³³P in Elliott's model with Majorana exchange, spin–orbit coupling and pairing: Casimir bounds

³³P is modelled as seven protons and ten neutrons in the sd shell, a finite basis of six oscillator orbitals, outside ¹⁶O. In MeV,
H = −0.05 Q·Q − M − 2 Σl·s − 0.4 P,
where Q = Σ √(16π/5) r²Y₂ is Elliott's quadrupole operator within the shell (oscillator length 1), M sums the exchange of positions over all pairs, Σl·s is the spin–orbit coupling, and P is isovector pairing, which has the eigenvalue 6 on one fully coherent L = S = 0 pair. Bound the ground-state energy E.

Bounds are rounded outwards (lower ones down, upper ones up). Gaps come from the printed numbers.

E is at least the sum of the terms' separate minima, which group theory bounds. Q·Q = 4C − 3L(L + 1) ≤ 4C, with the SU(3) Casimir C = λ² + μ² + λμ + 3λ + 3μ. The orbital symmetry is a Young diagram of 17 boxes, with at most four columns (for the four spin–isospin states), the first two holding at least 10. Its greatest C comes from giving its rows to orbitals (n_z, n_x, n_y) in an extreme order, with λ = Σ(n_z − n_x) and μ = Σ(n_x − n_y). For [4 4 4 3 2],
4·(2,0,0) + 4·(1,1,0) + 4·(0,2,0) + 3·(1,0,1) + 2·(0,1,1) = (15, 14, 5), so (λ, μ) = (1, 9) and C = 121.
Another order gives 4·(2,0,0) + 4·(1,1,0) + 4·(1,0,1) + 3·(0,2,0) + 2·(0,1,1) = (16, 12, 6), so (λ, μ) = (4, 6) and C = 106.
M is fixed by the diagram, as pairs in a row minus pairs in a column: 22 − 29 = −7.
The best eight of the nine diagrams are:
diagram | quanta | (λ, μ) | C | M | −0.2 C − M
[4 4 4 3 2] | (15, 14, 5) | (1, 9) | 121 | −7 | −17.2
[4 4 4 3 1 1] | 4·(2,0,0) + 4·(1,1,0) + 4·(0,2,0) + 3·(1,0,1) + (0,1,1) + (0,0,2) = (15, 13, 6) | (2, 7) | 94 | −9 | −9.8
[4 4 3 3 3] | 4·(2,0,0) + 4·(1,1,0) + 3·(1,0,1) + 3·(0,2,0) + 3·(0,1,1) = (15, 13, 6) | (2, 7) | 94 | −10 | −8.8
[4 4 4 2 2 1] | 4·(2,0,0) + 4·(1,1,0) + 4·(0,2,0) + 2·(1,0,1) + 2·(0,1,1) + (0,0,2) = (14, 14, 6) | (0, 8) | 88 | −11 | −6.6
[4 4 3 3 2 1] | 4·(2,0,0) + 4·(1,1,0) + 3·(1,0,1) + 3·(0,2,0) + 2·(0,1,1) + (0,0,2) = (15, 12, 7) | (3, 5) | 73 | −13 | −1.6
[4 4 3 2 2 2] | 4·(2,0,0) + 4·(1,1,0) + 3·(1,0,1) + 2·(0,2,0) + 2·(0,1,1) + 2·(0,0,2) = (15, 10, 9) | (5, 1) | 49 | −16 | 6.2
[4 3 3 3 3 1] | 4·(2,0,0) + 3·(1,1,0) + 3·(1,0,1) + 3·(0,2,0) + 3·(0,1,1) + (0,0,2) = (14, 12, 8) | (2, 4) | 46 | −17 | 7.8
[4 3 3 3 2 2] | 4·(2,0,0) + 3·(1,1,0) + 3·(1,0,1) + 3·(0,2,0) + 2·(0,1,1) + 2·(0,0,2) = (14, 11, 9) | (3, 2) | 34 | −19 | 12.2

Next, l·s is 1 in d5/2, 0 in s1/2 and −3/2 in d3/2. Filling in that order with protons and with neutrons, Σl·s ≤ [6·1 + 1·0] + [6·1 + 2·0 + 2·(−3/2)] = 9. The SO(5) quasi-spin Casimir gives P = (17 − v)(13 − v)/8 + [t(t + 1) − T(T + 1)]/2, when v nucleons of isospin t are unpaired. For T ≥ 3/2, its greatest values are 45/2 at (v, t, T) = (1, 1/2, 3/2), 20 at (1, 1/2, 5/2), 35/2 at (3, 3/2, 3/2), 33/2 at (1, 1/2, 7/2) and 16 at (3, 1/2, 3/2). Together, E ≥ −17.2 − 2·9 − 0.4·(45/2) = −44.2 MeV.

The density-matrix conditions DQG (⟨O†O⟩ ≥ 0 for O quadratic in the nucleon operators) and T1, T2 (⟨O†O + OO†⟩ ≥ 0 for cubic O), averaged over isospin with ⟨T²⟩ ≥ 15/4, treat the terms together. The caps Q·Q ≤ 484, M ≤ −7, Σl·s ≤ 9 and P ≤ 45/2 can be added to them. Gaps to the best upper bound are shares of the quadrupole energy's cap, 24.2 MeV, and the relaxations' means are uncertified.
method | bound | gap | ⟨Q·Q⟩ | ⟨M⟩ | ⟨Σl·s⟩ | ⟨P⟩ | time
separate minima | ≥ −44.20 | 75% | – | – | – | – | –
DQG | ≥ −37.19 | 46% | 545.01 | −4.80 | 2.47 | 24.53 | 70 ms
DQG, caps | ≥ −34.68 | 35% | 468.67 | −7.00 | 4.62 | 22.50 | 80 ms
DQG, T1, T2 | ≥ −31.48 | 22% | 456.49 | −6.13 | 3.54 | 19.28 | 0.7 s
DQG, T1, T2, caps | ≥ −31.05 | 20% | 427.00 | −7.00 | 4.47 | 19.37 | 0.8 s
Hartree–Fock | ≤ −22.62 | – | 378.52 | −7.76 | 3.43 | 11.49 | 0.2 s
diagonalization | ≤ −26.13 | – | 411.03 | −7.62 | 3.69 | 14.53 | 1 s

The DQG optimum exceeds Q·Q's cap by 61.01, M's cap by 2.2 and P's cap by 2.03. Adding one cap alone raises its bound to −36.14 for Q·Q, −34.68 for M and −36.85 for P, and the other changes nothing to these digits. With T1 and T2, the optimum exceeds M's cap by 0.87. Bounding only the mean of T² admits states of lower isospin, for which these caps needn't hold. In the best trial state, the terms fall short of their caps by 0.05·(484 − 411.03) ≈ 3.65 MeV (Q·Q), 1·(−7 − (−7.62)) ≈ 0.62 MeV (M), 2·(9 − 3.69) ≈ 10.62 MeV (Σl·s) and 0.4·(22.5 − 14.53) ≈ 3.19 MeV (P). In all, −31.05 ≤ E ≤ −26.13 MeV, with the lower bound from the row for DQG, T1, T2 and caps, whose own certificate isn't printed.